Cutting a seven-site cluster with 10 bonds into fragments: lower bounds in the attractive Hubbard model

The seven sites have one orbital each, and the 10 bonds are 1–2–3–4–5–6, 1–6, 1–7, 2–6, 2–7 and 5–7. The Hamiltonian is H = −t Σ hᵢⱼ + U Σ nᵢ↑nᵢ↓, where hᵢⱼ = Σσ (c†ᵢσ cⱼσ + h.c.) hops along a bond. Here t = 1 and U = −6, so energies are in units of t.

We bound E₀, the lowest energy of this finite lattice model with seven electrons, using interacting pieces of at most six sites.

Bounds are rounded outwards (lower ones down, upper ones up, after a tiny safety margin that can shift even round values). Gaps and percentages come from the printed numbers.

From above, the best determinant found gives −22.104 and a Lanczos vector of spin 1/2 over 1225 determinants gives E₀ ≤ −23.089, with a hopping energy of −7.22. For a lower bound, put xᵢ = nᵢ − 1 and qᵢ = xᵢ²/2. Since Σxᵢ = 0, the on-site terms equal −6Σqᵢ, and any multiple μΣxᵢ can be subtracted. If H is cut into pieces, E₀ is at least the sum of their lowest eigenvalues, each taken over all electron numbers N and spins S (Anderson's bound).

Start with the bonds. Each term is shared equally among those of the 10 pieces that contain it. Here μ = 0. Like pieces share a row.

piece | how many | N, S | energy ≥
−h₁₂ − 2q₁ − (3/2)q₂ | 3 | 2, 0 | −3.0581
−h₁₆ − 2(q₁ + q₆) | 4 | 2, 0 | −3.2361
−h₂₃ − (3/2)q₂ − 3q₃ | 1 | 2, 0 | −3.4197
−h₃₄ − 3(q₃ + q₄) | 1 | 2, 0 | −4.0001
−h₄₅ − 3q₄ − 2q₅ | 1 | 2, 0 | −3.6085

So E₀ ≥ −3×3.0581 − 4×3.2361 − 3.4197 − 4.0001 − 3.6085 = −33.1470. The pieces' ground states disagree: ⟨q₃⟩ is 0.373 in {2, 3} but 0.400 in {3, 4} (the symmetry-averaged trial state has 0.420). Moving a little of a term to the piece where it contributes the higher energy raises the sum.

The next table tunes the shares, then adds a free-electron piece that spans the whole graph (its minimum is −Σ|one-electron levels|), and then lets overlapping pieces trade terms Sᵢ·Sⱼ, xᵢxⱼ and longer hops that cancel in the sum. Each entry has its own tuned μ. A piece that lies inside a larger one is dropped. A linking piece is a bond that those rings miss, with its neighbours if that makes at most six.

pieces | how many | sites in each | equal | tuned | free piece | trades | gap/hopping energy | seconds
bonds | 10 | 2 | −33.15 | −33.09 | −28.62 | −28.62 | 77% | 0.5
stars (a site and its neighbours) | 6 | 3–5 | −26.88 | −25.78 | −25.78 | −25.69 | 36% | 1.2
connected triples | 16 | 3 | −28.75 | −27.47 | −26.91 | −26.81 | 52% | 1.6
connected sets of four | 21 | 4 | −27.77 | −26.01 | −26.01 | −25.69 | 36% | 5.1
fused triangles and squares (joined in pairs where they share a bond) with linking pieces | 4 | 4–6 | −26.06 | −25.16 | −25.16 | −25.01 | 27% | 5.7
bonds with all their neighbours | 5 | 4–6 | −25.78 | −25.05 | −25.05 | −24.86 | 25% | 18

For the bonds with all their neighbours, the three steps remove 27%, 0% and 7% of the equal shares' gap.

Here is a whole certificate on the bonds with all their neighbours, with the shares from the column “tuned” rounded. Here μ = 0.1. One piece is left with no terms. A piece's slack is its mean in the trial state less its bound.

piece | copies | N, S | energy ≥ | slack
−0.2(h₁₂ + h₃₄) − 0.1(h₁₆ + h₁₇ + h₂₆ + h₂₇) − 0.3h₂₃ − 0.7q₁ − 1.6q₂ − 1.9q₃ − 0.1(q₄ + q₆ + q₇) | 1 | 4, 0 | −2.769 | 0.160
−0.6(h₁₂ + h₂₆ + h₂₇) − 0.4(h₁₆ + h₁₇ + h₂₃) − 0.2(h₅₆ + h₅₇) − 2.8q₁ − 4.2q₂ − 0.5q₃ − 2.4(q₆ + q₇) − 0.1(x₁ + x₂ + x₆ + x₇) | 1 | 6, 0 | −7.459 | 0.762
−0.2h₁₂ − 0.5(h₁₆ + h₁₇) − 0.3(h₂₆ + h₂₇) − 0.4h₄₅ − 0.8(h₅₆ + h₅₇) − 2.5q₁ − 0.4q₂ − 0.1q₄ − 5.3q₅ − 3.5(q₆ + q₇) − 0.1x₅ | 1 | 4, 0 | −9.111 | 0.997
−0.3h₂₃ − 0.8h₃₄ − 0.6h₄₅ + 0.2q₂ − 3.6q₃ − 5.8q₄ − 0.7q₅ − 0.1(x₃ + x₄) | 1 | 4, 0 | −5.832 | 0.163

So E₀ ≥ −2.769 − 7.459 − 9.111 − 5.832 = −25.171. The slacks add up to 2.082, which is this certificate's gap, and 48% of that lies in the piece on {1, 2, 4, 5, 6, 7}. The best entry in the table of all the cuts gives −24.86 ≤ E₀ ≤ −23.089.